Local energies for atoms coupled to cavities on a graph of five sites and seven bonds

The bonds ⟨ij⟩ are 1–2, 1–3, 1–4, 2–5, 3–4, 3–5, 4–5. N bosonic excitations hop by −Σ t(bᵢ†bⱼ + bⱼ†bᵢ). On site 2 a two-level atom holds at most one, at energy δ, and elsewhere a cavity holds any number, at energy 0. Enclose the lowest eigenvalue E₀ for
  (a) N = 3; t = 1; δ = 1
  (b) N = 3; t = 2 on 1–2, 2–5 and 1 elsewhere; δ = −3

Bounds are rounded outwards (lower ones down, upper ones up). Percentages come from the rounded numbers as printed.

(a) Use the symmetric wavefunction ψ of the N positions, labelled by the sites' occupations. A hop from a site with n bosons then carries a factor n. No off-diagonal element is positive, so by Perron–Frobenius some ground state is nonnegative and has every symmetry. Up to the site permutations (1 5) and (3 4), the amplitudes (with their weights) are ψ₁ on 30000 (2), ψ₂ on 21000 (6), ψ₃ on 20100 (12), ψ₄ on 20001 (6), ψ₅ on 11100 (24), ψ₆ on 11001 (6), ψ₇ on 10200 (12), ψ₈ on 10110 (12), ψ₉ on 10101 (12), ψ₁₀ on 01200 (6), ψ₁₁ on 01110 (6), ψ₁₂ on 00300 (2), ψ₁₃ on 00210 (6). The weight w counts the configurations that share an amplitude, times N!/Π nᵢ!. H is symmetric for the squared norm Σ wψ², and ⟨H⟩ = Σ wψ(Hψ)/Σ wψ². On the amplitudes, H acts as
  (Hψ)₁ = −3ψ₂ − 6ψ₃
  (Hψ)₂ = −ψ₁ + ψ₂ − ψ₄ − 4ψ₅
  (Hψ)₃ = −ψ₁ − ψ₃ − ψ₄ − 2ψ₅ − 2ψ₇ − 2ψ₈
  (Hψ)₄ = −ψ₂ − 2ψ₃ − 2ψ₆ − 4ψ₉
  (Hψ)₅ = −ψ₂ − ψ₃ − ψ₆ − ψ₉ − ψ₁₀ − ψ₁₁
  (Hψ)₆ = −2ψ₄ − 4ψ₅ + ψ₆
  (Hψ)₇ = −2ψ₃ − 2ψ₈ − 2ψ₉ − ψ₁₀ − ψ₁₂ − ψ₁₃
  (Hψ)₈ = −2ψ₃ − 2ψ₇ − 2ψ₉ − ψ₁₁ − 2ψ₁₃
  (Hψ)₉ = −2ψ₄ − 2ψ₅ − 2ψ₇ − 2ψ₈ − ψ₉
  (Hψ)₁₀ = −4ψ₅ − 2ψ₇ + ψ₁₀ − 2ψ₁₁
  (Hψ)₁₁ = −4ψ₅ − 2ψ₈ − 2ψ₁₀ + ψ₁₁
  (Hψ)₁₂ = −6ψ₇ − 3ψ₁₃
  (Hψ)₁₃ = −2ψ₇ − 4ψ₈ − ψ₁₂ − 2ψ₁₃
The row sums are −9, −5, −9, −9, −6, −5, −9, −9, −9, −7, −7, −9, −9, so E₀ ≥ −9 (Gershgorin).

For any positive ψ, the lowest level is a weighted average of the entry-by-entry ratios Hψ/ψ, as the overlap of ψ with that nonnegative ground state shows. So the least ratio is a lower bound (Barta), while ⟨H⟩ is an upper bound. ψ = (14, 7, 16, 14, 8, 7, 18, 18, 16, 10, 10, 20, 20) gives Hψ = (−117, −53, −132, −117, −66, −53, −150, −150, −132, −78, −78, −168, −168), with ratios of about −8.36, −7.57, −8.25, −8.36, −8.25, −7.57, −8.33, −8.33, −8.25, −7.8, −7.8, −8.4, −8.4. The least gives E₀ ≥ −42/5 = −8.4, and ⟨H⟩ = (−3276 − 2226 − 25344 − 9828 − 12672 − 2226 − 32400 − 32400 − 25344 − 4680 − 4680 − 6720 − 20160)/(392 + 294 + 3072 + 1176 + 1536 + 294 + 3888 + 3888 + 3072 + 600 + 600 + 800 + 2400) ≤ −8.2662.

ψ = (54, 25, 62, 54, 30, 25, 71, 71, 62, 36, 36, 81, 81) gives Hψ = (−447, −203, −514, −447, −246, −203, −588, −588, −514, −298, −298, −669, −669), with ratios of about −8.28, −8.12, −8.29, −8.28, −8.2, −8.12, −8.28, −8.28, −8.29, −8.28, −8.28, −8.26, −8.26. The least gives E₀ ≥ −257/31 ≥ −8.2904, and ⟨H⟩ = (−48276 − 30450 − 382416 − 144828 − 177120 − 30450 − 500976 − 500976 − 382416 − 64368 − 64368 − 108378 − 325134)/(5832 + 3750 + 46128 + 17496 + 21600 + 3750 + 60492 + 60492 + 46128 + 7776 + 7776 + 13122 + 39366) ≤ −8.2711.

Hence −8.2904 ≤ E₀ ≤ −8.2711, a gap of 0.23% of the trial energy's depth below the best unsymmetrized configuration (at 0). Numerically (uncertified) E₀ ≈ −8.2713, so the lower bound has 99% of the slack.

(b) Now
  (Hψ)₁ = −6ψ₂ − 6ψ₃
  (Hψ)₂ = −2ψ₁ − 3ψ₂ − 2ψ₄ − 4ψ₅
  (Hψ)₃ = −ψ₁ − ψ₃ − ψ₄ − 4ψ₅ − 2ψ₇ − 2ψ₈
  (Hψ)₄ = −2ψ₂ − 2ψ₃ − 4ψ₆ − 4ψ₉
  (Hψ)₅ = −ψ₂ − 2ψ₃ − 4ψ₅ − ψ₆ − 2ψ₉ − ψ₁₀ − ψ₁₁
  (Hψ)₆ = −4ψ₄ − 4ψ₅ − 3ψ₆
  (Hψ)₇ = −2ψ₃ − 2ψ₈ − 2ψ₉ − 2ψ₁₀ − ψ₁₂ − ψ₁₃
  (Hψ)₈ = −2ψ₃ − 2ψ₇ − 2ψ₉ − 2ψ₁₁ − 2ψ₁₃
  (Hψ)₉ = −2ψ₄ − 4ψ₅ − 2ψ₇ − 2ψ₈ − ψ₉
  (Hψ)₁₀ = −4ψ₅ − 4ψ₇ − 3ψ₁₀ − 2ψ₁₁
  (Hψ)₁₁ = −4ψ₅ − 4ψ₈ − 2ψ₁₀ − 3ψ₁₁
  (Hψ)₁₂ = −6ψ₇ − 3ψ₁₃
  (Hψ)₁₃ = −2ψ₇ − 4ψ₈ − ψ₁₂ − 2ψ₁₃
The row sums are −12, −11, −11, −12, −12, −11, −10, −10, −11, −13, −13, −9, −9, so E₀ ≥ −13.

ψ = (6, 6, 5, 6, 6, 6, 4, 4, 5, 6, 6, 3, 3) gives Hψ = (−66, −66, −57, −66, −68, −66, −46, −46, −57, −70, −70, −33, −33), with ratios of about −11, −11, −11.4, −11, −11.33, −11, −11.5, −11.5, −11.4, −11.67, −11.67, −11, −11. The least gives E₀ ≥ −35/3 ≥ −11.6667, and ⟨H⟩ = (−792 − 2376 − 3420 − 2376 − 9792 − 2376 − 2208 − 2208 − 3420 − 2520 − 2520 − 198 − 594)/(72 + 216 + 300 + 216 + 864 + 216 + 192 + 192 + 300 + 216 + 216 + 18 + 54) = −725/64 ≤ −11.3281.

ψ = (59, 58, 52, 59, 62, 58, 43, 43, 52, 66, 66, 31, 31) gives Hψ = (−660, −658, −590, −660, −704, −658, −488, −488, −590, −750, −750, −351, −351), with ratios of about −11.19, −11.34, −11.35, −11.19, −11.35, −11.34, −11.35, −11.35, −11.35, −11.36, −11.36, −11.32, −11.32. The least gives E₀ ≥ −125/11 ≥ −11.3637, and ⟨H⟩ = (−77880 − 228984 − 368160 − 233640 − 1047552 − 228984 − 251808 − 251808 − 368160 − 297000 − 297000 − 21762 − 65286)/(6962 + 20184 + 32448 + 20886 + 92256 + 20184 + 22188 + 22188 + 32448 + 26136 + 26136 + 1922 + 5766) ≤ −11.3375.

Hence −11.3637 ≤ E₀ ≤ −11.3375, a gap of 0.31% of the trial energy's depth below the best unsymmetrized configuration (at −3). Numerically E₀ ≈ −11.3378, so the lower bound has 99% of the slack.